Casimir bounds for a Heisenberg magnet on an infinite decorated chain of four sites per cell

Site i has spin sᵢ and spin vector Sᵢ (ħ = 1). H is the sum of h over all shifts of the site numbers by multiples of 4. Enclose the ground-state energy per cell, e₀, for
  (a) h = 2S₁·S₄ + 2S₁·S₆ + S₂·S₃ + 2S₃·S₄ + S₃·S₆ + S₃·S₇, with all spins 3/2
  (b) h = 2S₁·S₄ + S₁·S₆ + S₂·S₃ + 2S₃·S₄ + 2S₃·S₆ + 2S₃·S₇, with spin 5/2 on sites 1, 3 and 4; 1/2 on site 2
  (c) h = S₁·S₄ + S₁·S₆ + S₂·S₃ + S₃·S₄ + S₃·S₆ + S₃·S₇, with spin 1 on sites 1 and 4; 1/2 on sites 2 and 3

Bounds are rounded outwards (lower ones down, upper ones up). Percentages come from the rounded numbers as printed.

(a) Giving each term its own lowest eigenvalue, e₀ ≥ −135/4. Larger blocks can do better, and the addition of angular momenta solves some of them. Translates of a term count as the same term.

If the spins of two groups of sites add up to p ≥ q, the scalar product of their spin vectors is at least −q(p + 1). Allowing stars (a site with some of its neighbours), write h as the sum of the left sides in
  S₁·S₆ ≥ −(3/2)·(5/2) = −15/4
  (1/2)S₁·(S₄ + S₆) ≥ −(1/2)·(3/2)·4 = −3
  (1/2)S₆·(S₁ + S₃ + S₇) ≥ −(1/2)·(3/2)·(11/2) = −33/8
  (1/2)S₇·(S₃ + S₆ + S₈ + S₁₀ + S₁₁) ≥ −(1/2)·(3/2)·(17/2) = −51/8
  (3/2)S₄·(S₁ + S₃) ≥ −(3/2)·(3/2)·4 = −9
The shared terms add up: 1 + 1/2 + 1/2 = 2 for S₁·S₆; 1/2 + 3/2 = 2 for S₁·S₄, S₃·S₄; 1/2 + 1/2 = 1 for S₃·S₆, S₂·S₃; (1/2)·2 = 1 for S₃·S₇. So e₀ ≥ −105/4 = −26.25.

Over all pairs of a group with total spin S, Σ Sᵢ·Sⱼ = [S(S+1) − Σ sᵢ(sᵢ+1)]/2. Allowing fully connected groups, write h as the sum of the left sides in
  2S₁·S₆ ≥ −2·(3/2)·(5/2) = −15/2
  2S₄·(S₁ + S₃) ≥ −2·(3/2)·4 = −12
  S₃·S₆ + S₃·S₇ + S₆·S₇ ≥ (3/4 − 3·(15/4))/2 = −21/4
So e₀ ≥ −99/4 = −24.75. Allowing bipartite blocks (two groups with every bond between them) gains nothing.

For an upper bound, take the state, repeated every four sites, with
  S₄ + S₆ (spin 3) and S₁ + S₃ (spin 3) coupled to spin 0, with scalar product −12
In a group of sites at its largest spin p, Sᵢ acts as sᵢ/p times the group's spin, and an inner bond gives sᵢsⱼ. A bond between separate factors of the state gives ⟨Sᵢᶻ⟩⟨Sⱼᶻ⟩. This gives ⟨h⟩ = 2·(−3) + 2·(−3) + 2·(−3) − 3 = −21.

Hence −24.75 ≤ e₀ ≤ −21, a gap of 18% of the trial energy's depth below the spectrum's mean (at 0).

(b) Term by term, e₀ ≥ −119/2.

Allowing stars, write h as the sum of the left sides in
  S₆·S₃ ≥ −(1/2)·(7/2) = −7/4
  S₁·(S₄ + S₆) ≥ −(5/2)·4 = −10
  S₇·(S₃ + S₆ + S₈ + S₁₀ + S₁₁) ≥ −(5/2)·(19/2) = −95/4
  S₄·(S₁ + S₃) ≥ −(5/2)·6 = −15
Here 1 + 1 = 2 for S₃·S₆, S₁·S₄, S₃·S₄; 1·2 = 2 for S₃·S₇. So e₀ ≥ −101/2 = −50.5.

Allowing fully connected groups, write h as the sum of the left sides in
  (1/2)S₁·(S₄ + S₆) ≥ −(1/2)·(5/2)·4 = −5
  (1/2)S₆·(S₁ + S₃) ≥ −(1/2)·(1/2)·6 = −3/2
  (1/2)S₇·(S₃ + S₈ + S₁₀ + S₁₁) ≥ −(1/2)·(5/2)·9 = −45/4
  (3/2)S₄·(S₁ + S₃) ≥ −(3/2)·(5/2)·6 = −45/2
  S₃·S₆ + S₃·S₇ + S₆·S₇ ≥ (3/4 − 2·(35/4) − 3/4)/2 = −35/4
Here 1/2 + 3/2 = 2 for S₁·S₄, S₃·S₄; 1/2 + 1/2 = 1 for S₁·S₆; 1/2 + 1/2 + 1 = 2 for S₃·S₆; (1/2)·2 + 1 = 2 for S₃·S₇. So e₀ ≥ −49. Allowing bipartite blocks gains nothing.

For an upper bound, take the state, repeated every eight sites, with
  S₄ + S₆ (spin 3) and S₁ + S₃ (spin 5) coupled to spin 2 up, with scalar product −18 and ⟨S₁ᶻ⟩ = ⟨S₃ᶻ⟩ = 2, ⟨S₄ᶻ⟩ = −5/3, ⟨S₆ᶻ⟩ = −1/3
  S₅ + S₇ (spin 5) and S₈ + S₁₀ (spin 3) coupled to spin 2 down, with scalar product −18 and ⟨S₅ᶻ⟩ = ⟨S₇ᶻ⟩ = −2, ⟨S₈ᶻ⟩ = 5/3, ⟨S₁₀ᶻ⟩ = 1/3
The moments follow from a rule: if spins p and q are coupled to total spin S with Sᶻ = S, the first has the mean z component [S(S+1) + p(p+1) − q(q+1)]/(2S + 2). Two cells give e₀ ≤ [2·(−15/2) − 3/2 + (1/3)·2 + 2·(−15/2) + 2·(−3/2) + 2·2·(−2) + 2·(−15/2) − 3/2 + (−1/3)·(−2) + 2·(−15/2) + 2·(−3/2) + 2·(−2)·2]/2 = −251/6 ≤ −41.8333.

Hence −49 ≤ e₀ ≤ −41.8333, a gap of 17% of the trial energy's depth below the spectrum's mean (at 0).

(c) Term by term, e₀ ≥ −25/4.

Allowing stars, write h as the sum of the left sides in
  (1/2)S₁·(S₄ + S₆) ≥ −(1/2)·1·(5/2) = −5/4
  (1/2)S₆·(S₁ + S₃ + S₇) ≥ −(1/2)·(1/2)·3 = −3/4
  (1/2)S₇·(S₃ + S₆ + S₈ + S₁₀ + S₁₁) ≥ −(1/2)·(1/2)·4 = −1
  (1/2)S₄·(S₁ + S₃) ≥ −5/4
Here 1/2 + 1/2 = 1 for S₁·S₄, S₁·S₆, S₃·S₆, S₂·S₃, S₃·S₄; (1/2)·2 = 1 for S₃·S₇. So e₀ ≥ −17/4 = −4.25. Allowing fully connected groups gains nothing. Allowing bipartite blocks gains nothing.

For an upper bound, take the state, repeated every four sites, with
  S₁ + S₃ (spin 3/2) and S₄ + S₆ (spin 3/2) coupled to spin 0, with scalar product −15/4
This gives ⟨h⟩ = −5/3 − 5/6 − 5/6 − 5/12 = −15/4 = −3.75.

Hence −4.25 ≤ e₀ ≤ −3.75, a gap of 13% of the trial energy's depth below the spectrum's mean (at 0).